Handy–Bessis bounds for the double well x⁸ + 0.5x⁶ + 0.5x⁴ − 8x²

A particle on the whole line has H = ½p² + V, with V = x⁸ + 0.5x⁶ + 0.5x⁴ − 8x² and ħ = m = 1. V has local minima of −6.07 at x ≈ ±1.04; a local maximum of 0 at x = 0. Bound the lowest level, E₀.

Bounds, including derived ones, are rounded outwards (lower ones down, upper ones up). Widths come from the printed numbers.

The lowest state has no node, so μₜ = ∫xᵗψ dx are the moments of a positive measure. For a test function h, (H − E)h = R with
  R = −0.5h″ + (x⁸ + 0.5x⁶ + 0.5x⁴ − 8x² − E)h.
At E = E₀, ∫Rψ dx = 0. Taking h = xᵗ for even t gives
  μₜ₊₈ + 0.5μₜ₊₆ + 0.5μₜ₊₄ − 8μₜ₊₂ − Eμₜ − 0.5t(t − 1)μₜ₋₂ = 0
With μ₀ = 1, in terms of E, μ₂, μ₄ and μ₆,
  μ₈ = E + 8μ₂ − 0.5μ₄ − 0.5μ₆
  μ₁₀ = 1 − 0.5E − 4μ₂ + Eμ₂ + 8.25μ₄ − 0.25μ₆
  μ₁₂ = −0.5 − 0.25E + 4μ₂ − 0.5Eμ₂ − 3.875μ₄ + Eμ₄ + 8.375μ₆
  μ₁₄ = (−4 + 134E + 1024μ₂ − 4Eμ₂ + 141μ₄ − 8Eμ₄ − 129μ₆ + 16Eμ₆)/16
  μ₁₆ = (268 − 258E + 32E² − 2112μ₂ + 524Eμ₂ + 2033μ₄ − 24Eμ₄ + 827μ₆ − 32Eμ₆)/32

Their Hankel matrix must be positive. For instance,
  μ₄μ₈ − μ₆² = Eμ₄ + 8μ₂μ₄ − 0.5μ₄² − 0.5μ₄μ₆ − μ₆² ≥ 0
  μ₆μ₁₀ − μ₈² = −E² − 16Eμ₂ + Eμ₄ + μ₆ + 0.5Eμ₆ − 64μ₂² + 8μ₂μ₄ + 4μ₂μ₆ + Eμ₂μ₆ − 0.25μ₄² + 7.75μ₄μ₆ − 0.5μ₆² ≥ 0
Where that fails, some h has R > 0, which the integral above forbids at E₀. At E = −2.7,
  h = x¹² − 13x¹⁰ + 60x⁸ − 107x⁶ + 27x⁴ + 66x² + 30
  h″ = 132x¹⁰ − 1170x⁸ + 3360x⁶ − 3210x⁴ + 324x² + 132
  R = x²⁰ − 12.5x¹⁸ + 54x¹⁶ − 91.5x¹⁴ + 110.2x¹² − 555.1x¹⁰ + 1679.5x⁸ − 2136.9x⁶ + 1164.9x⁴ − 223.8x² + 15
R is positive, with minimum 1.2 at x ≈ ±0.383. As h > 0 too, the local energy E + R/h exceeds E, and E₀ > −2.7 (Barta).
At E = −2,
  h = x¹⁰ − 6.5x⁸ + 11x⁶ + 5.1x⁴ − 16x² − 6.7
  h″ = 90x⁸ − 364x⁶ + 330x⁴ + 61.2x² − 32
  R = x¹⁸ − 6x¹⁶ + 8.25x¹⁴ − 0.65x¹² + 46.05x¹⁰ − 158.15x⁸ + 151.85x⁶ − 30.15x⁴ − 9x² + 2.6
R is positive, with minimum 0.11 at x ≈ ±0.565. Here h changes sign at x ≈ ±1.53. Kept only where h < 0, so that hR < 0, the test function is a trial state of energy below E, so E₀ < −2.
The table has the best bounds found as more moments are used, each with an exactly checked h. Diagonalization guides the search for E. The interval's width is relative to the first excitation energy, E₁ − E₀ ≈ 0.359.

moments up to | largest parity block | E₀ | width | seconds
x⁸ | 3 | ≥ −6.08 | — | 0.02
x¹⁰ | 3 | ≥ −6.08 | — | 0.03
x¹² | 4 | ≥ −5.85 | — | 0.03
x¹⁴ | 4 | [−3.46, 0.65] | 11 | 0.04
x¹⁶ | 5 | [−3.36, −1.22] | 6.0 | 0.04
x²⁰ | 6 | [−2.60, −2.10] | 1.4 | 0.04
x²⁴ | 7 | [−2.49, −2.374] | 0.32 | 0.06
x²⁸ | 8 | [−2.4025, −2.377] | 0.071 | 0.07
x³² | 9 | [−2.4021, −2.3975] | 0.013 | 0.08
x⁴⁰ | 11 | [−2.39869, −2.398584] | 3.0×10⁻⁴ | 0.1

Any positive factor may multiply both the measure and the test function, which changes the recursion. With moments up to x²⁴, and factors scaled to the diagonalized state's size:

factor | E₀ | width
exp(−0.15x²) | [−2.45, −2.364] | 0.24
exp(−0.4x²) | [−2.437, −2.34] | 0.27
exp(−x²) | [−2.414, −2.34] | 0.21
exp(−0.07x⁴) | [−2.426, −2.375] | 0.14
exp(−0.2x⁴) | [−2.4037, −2.381] | 0.063
exp(−0.5x⁴) | [−2.3999, −2.39848] | 0.0040

With the factor exp(−0.5x⁴),
  R = −0.5h″ + 2x³h′ + (x⁸ − 1.5x⁶ + 0.5x⁴ − 5x² − E)h
  μₜ₊₈ − 1.5μₜ₊₆ + 0.5μₜ₊₄ + (2t − 5)μₜ₊₂ − Eμₜ − 0.5t(t − 1)μₜ₋₂ = 0
At E = −2.43,
  h = x¹⁰ − 5.5x⁸ + 3x⁶ + 0.6x⁴ + 53x² + 22
  h′ = 10x⁹ − 44x⁷ + 18x⁵ + 2.4x³ + 106x
  h″ = 90x⁸ − 308x⁶ + 90x⁴ + 7.2x² + 106
  R = x¹⁸ − 7x¹⁶ + 11.75x¹⁴ + 8.35x¹² − 4.47x¹⁰ − 94.565x⁸ + 156.59x⁶ − 85.542x⁴ + 15.19x² + 0.46
R is positive, with minimum 0.38 at x ≈ ±0.686. Also h > 0, so E₀ > −2.43.
At E = −2.35,
  h = x⁸ + 2x⁶ − 2.4x⁴ − 34x² − 14.3
  h′ = 8x⁷ + 12x⁵ − 9.6x³ − 68x
  h″ = 56x⁶ + 60x⁴ − 28.8x² − 68
  R = x¹⁶ + 0.5x¹⁴ − 4.9x¹² − 18.4x¹⁰ + 51.85x⁸ − 26.05x⁶ − 8.79x⁴ + 6x² + 0.395
R is positive, with minimum 0.23 at x ≈ ±0.823. Here h changes sign at x ≈ ±1.74, so E₀ < −2.35.

moments up to | E₀ with this factor | width | seconds
x⁸ | ≥ −6.40 | — | 0.02
x¹⁰ | [−2.80, 0.25] | 8.5 | 0.03
x¹² | [−2.80, −1.70] | 3.1 | 0.03
x¹⁴ | [−2.80, −2.30] | 1.4 | 0.03
x¹⁶ | [−2.55, −2.364] | 0.52 | 0.03
x²⁰ | [−2.4009, −2.381] | 0.055 | 0.04
x²⁴ | [−2.3999, −2.39848] | 0.0040 | 0.05
x²⁸ | [−2.398640, −2.39850] | 3.9×10⁻⁴ | 0.06
x³² | [−2.398634, −2.3986245] | 2.6×10⁻⁵ | 0.07
x⁴⁰ | [−2.398626803, −2.398626755] | 1.3×10⁻⁷ | 0.1

Let E* be the lowest level for odd states. With test functions x exp(−0.5x⁴) h,
  R = −0.5h″ + (2x³ − x⁻¹)h′ + (x⁸ − 1.5x⁶ + 0.5x⁴ − 3x² − E)h
  μₜ₊₈ − 1.5μₜ₊₆ + 0.5μₜ₊₄ + (2t − 3)μₜ₊₂ − Eμₜ − 0.5t(t + 1)μₜ₋₂ = 0
  μ₈ = E + 3μ₂ − 0.5μ₄ + 1.5μ₆
  μ₁₀ = 3 + 1.5E + 4.5μ₂ + Eμ₂ − 1.75μ₄ + 1.75μ₆
  μ₁₂ = 4.5 + 1.75E + 15.25μ₂ + 1.5Eμ₂ − 2.375μ₄ + Eμ₄ − 3.125μ₆
At E = −2.14,
  h = x⁸ − 6x⁶ + 4x⁴ + 15x² + 29
  h′ = 8x⁷ − 36x⁵ + 16x³ + 30x
  h″ = 56x⁶ − 180x⁴ + 48x² + 30
  R = x¹⁶ − 7.5x¹⁴ + 13.5x¹² + 19x¹⁰ − 43.36x⁸ − 64.84x⁶ + 164.06x⁴ − 94.9x² + 17.06
R is positive, with minimum 0.29 at x ≈ ±0.652. Also h > 0, so E* > −2.14.
At E = −1.97,
  h = x⁶ + x⁴ − 8.7x² − 13
  h′ = 6x⁵ + 4x³ − 17.4x
  h″ = 30x⁴ + 12x² − 17.4
  R = x¹⁴ − 0.5x¹² − 9.7x¹⁰ + 9.55x⁸ + 22.12x⁶ − 34.23x⁴ + 11.861x² + 0.49
R is positive, with minimum 0.21 at x ≈ ±0.891. Here h changes sign at x ≈ ±1.77, so E* < −1.97.
Moments up to x⁴⁰ put E* in [−2.039451472, −2.039451435], and E* − E₀ in [0.359175283, 0.359175368].